Power iteration with two-sided bounds for hard-core bosons on a sawtooth ring of three triangles

The bonds ⟨ij⟩ are 1–2, 1–3, 1–5, 1–6, 2–3, 3–4, 3–5, 4–5, 5–6. N bosons, at most one to a site, have H = Σ [V nᵢnⱼ − t(bᵢ†bⱼ + bⱼ†bᵢ)]. Enclose the lowest eigenvalue E₀ for
  (a) N = 2; t = 1; V = 4
  (b) N = 2; t = 2; V = 1
  (c) N = 2; t = 1; V = −2
  (d) N = 2; t = 3; V = −1

Bounds are rounded outwards (lower ones down, upper ones up). Percentages come from the rounded numbers as printed.

(a) No off-diagonal element is positive, so by Perron–Frobenius some ground state is nonnegative and has every symmetry. Up to the site permutations (1 3 5)(2 4 6) and (1 3)(4 6), the amplitudes (with their weights) are ψ₁ on 110000 (6), ψ₂ on 101000 (3), ψ₃ on 100100 (3), ψ₄ on 010100 (3). The weight w counts the configurations that share an amplitude. H is symmetric for the squared norm Σ wψ², and ⟨H⟩ = Σ wψ(Hψ)/Σ wψ². On the amplitudes, H acts as
  (Hψ)₁ = 3ψ₁ − ψ₂ − ψ₃ − ψ₄
  (Hψ)₂ = −2ψ₁ + 2ψ₂ − 2ψ₃
  (Hψ)₃ = −2ψ₁ − 2ψ₂ − 2ψ₄
  (Hψ)₄ = −2ψ₁ − 2ψ₃

For any positive ψ, E₀ lies between the least and the greatest ratio Hψ/ψ (Collatz–Wielandt), taken entry by entry. A well-chosen constant minus H amplifies the ground state. Apply 3 − H repeatedly, removing common factors. Each row gives valid bounds, rounded outwards, with the first entry that sets each, and the best are kept:
ψ | Hψ | least ratio | greatest ratio
(1, 1, 1, 1) | (0, −2, −6, −4) | −6.0000 (ψ₃) | 0.0000 (ψ₁)
(3, 5, 9, 7) | (−12, −14, −30, −24) | −4.0000 (ψ₁) | −2.8000 (ψ₂)
(21, 29, 57, 45) | (−68, −98, −190, −156) | −3.4667 (ψ₄) | −3.2380 (ψ₁)
(131, 185, 361, 291) | (−444, −614, −1214, −984) | −3.3894 (ψ₁) | −3.3189 (ψ₂)
The last ψ has ⟨H⟩ = −2863548/850647 ≤ −3.3663.

Hence −3.3894 ≤ E₀ ≤ −3.3663, a gap of 0.69% of the trial energy's depth below the best unsymmetrized configuration (at 0). Numerically (uncertified) E₀ ≈ −3.3664, so the lower bound has over 99% of the slack.

(b) Now
  (Hψ)₁ = −ψ₁ − 2ψ₂ − 2ψ₃ − 2ψ₄
  (Hψ)₂ = −4ψ₁ − 3ψ₂ − 4ψ₃
  (Hψ)₃ = −4ψ₁ − 4ψ₂ − 4ψ₄
  (Hψ)₄ = −4ψ₁ − 4ψ₃

Apply 1 − H repeatedly:
ψ | Hψ | least ratio | greatest ratio
(1, 1, 1, 1) | (−7, −11, −12, −8) | −12.0000 (ψ₃) | −7.0000 (ψ₁)
(8, 12, 13, 9) | (−76, −120, −116, −84) | −10.0000 (ψ₂) | −8.9230 (ψ₃)
(28, 44, 43, 31) | (−264, −416, −412, −284) | −9.5814 (ψ₃) | −9.1612 (ψ₄)
(292, 460, 455, 315) | (−2752, −4368, −4268, −2988) | −9.4957 (ψ₂) | −9.3802 (ψ₃)
The last ψ has ⟨H⟩ = −19498824/2065134 ≤ −9.4419.

Hence −9.4957 ≤ E₀ ≤ −9.4419, a gap of 0.57% of the trial energy's depth below the best unsymmetrized configuration (at 0). Numerically E₀ ≈ −9.4421, so the lower bound has over 99% of the slack.

(c) Now
  (Hψ)₁ = −3ψ₁ − ψ₂ − ψ₃ − ψ₄
  (Hψ)₂ = −2ψ₁ − 4ψ₂ − 2ψ₃
  (Hψ)₃ = −2ψ₁ − 2ψ₂ − 2ψ₄
  (Hψ)₄ = −2ψ₁ − 2ψ₃

Apply −H repeatedly:
ψ | Hψ | least ratio | greatest ratio
(1, 1, 1, 1) | (−6, −8, −6, −4) | −8.0000 (ψ₂) | −4.0000 (ψ₄)
(3, 4, 3, 2) | (−18, −28, −18, −12) | −7.0000 (ψ₂) | −6.0000 (ψ₁)
(9, 14, 9, 6) | (−56, −92, −58, −36) | −6.5715 (ψ₂) | −6.0000 (ψ₄)
(28, 46, 29, 18) | (−177, −298, −184, −114) | −6.4783 (ψ₂) | −6.3214 (ψ₁)
(177, 298, 184, 114) | (−1127, −1914, −1178, −722) | −6.4229 (ψ₂) | −6.3333 (ψ₄)
The last ψ has ⟨H⟩ = −3805170/594942 ≤ −6.3958.

Hence −6.4229 ≤ E₀ ≤ −6.3958, a gap of 0.62% of the trial energy's depth below the best unsymmetrized configuration (at −2). Numerically E₀ ≈ −6.3961, so the lower bound has 99% of the slack.

(d) Now
  (Hψ)₁ = −4ψ₁ − 3ψ₂ − 3ψ₃ − 3ψ₄
  (Hψ)₂ = −6ψ₁ − 7ψ₂ − 6ψ₃
  (Hψ)₃ = −6ψ₁ − 6ψ₂ − 6ψ₄
  (Hψ)₄ = −6ψ₁ − 6ψ₃

Apply 1 − H repeatedly:
ψ | Hψ | least ratio | greatest ratio
(1, 1, 1, 1) | (−13, −19, −18, −12) | −19.0000 (ψ₂) | −12.0000 (ψ₄)
(14, 20, 19, 13) | (−212, −338, −282, −198) | −16.9000 (ψ₂) | −14.8421 (ψ₃)
(226, 358, 301, 211) | (−3514, −5668, −4770, −3162) | −15.8472 (ψ₃) | −14.9857 (ψ₄)
The last ψ has ⟨H⟩ = −17161272/1096314 ≤ −15.6536.

Hence −15.8472 ≤ E₀ ≤ −15.6536, a gap of 1.3% of the trial energy's depth below the best unsymmetrized configuration (at −1). Numerically E₀ ≈ −15.6590, so the lower bound has 97% of the slack.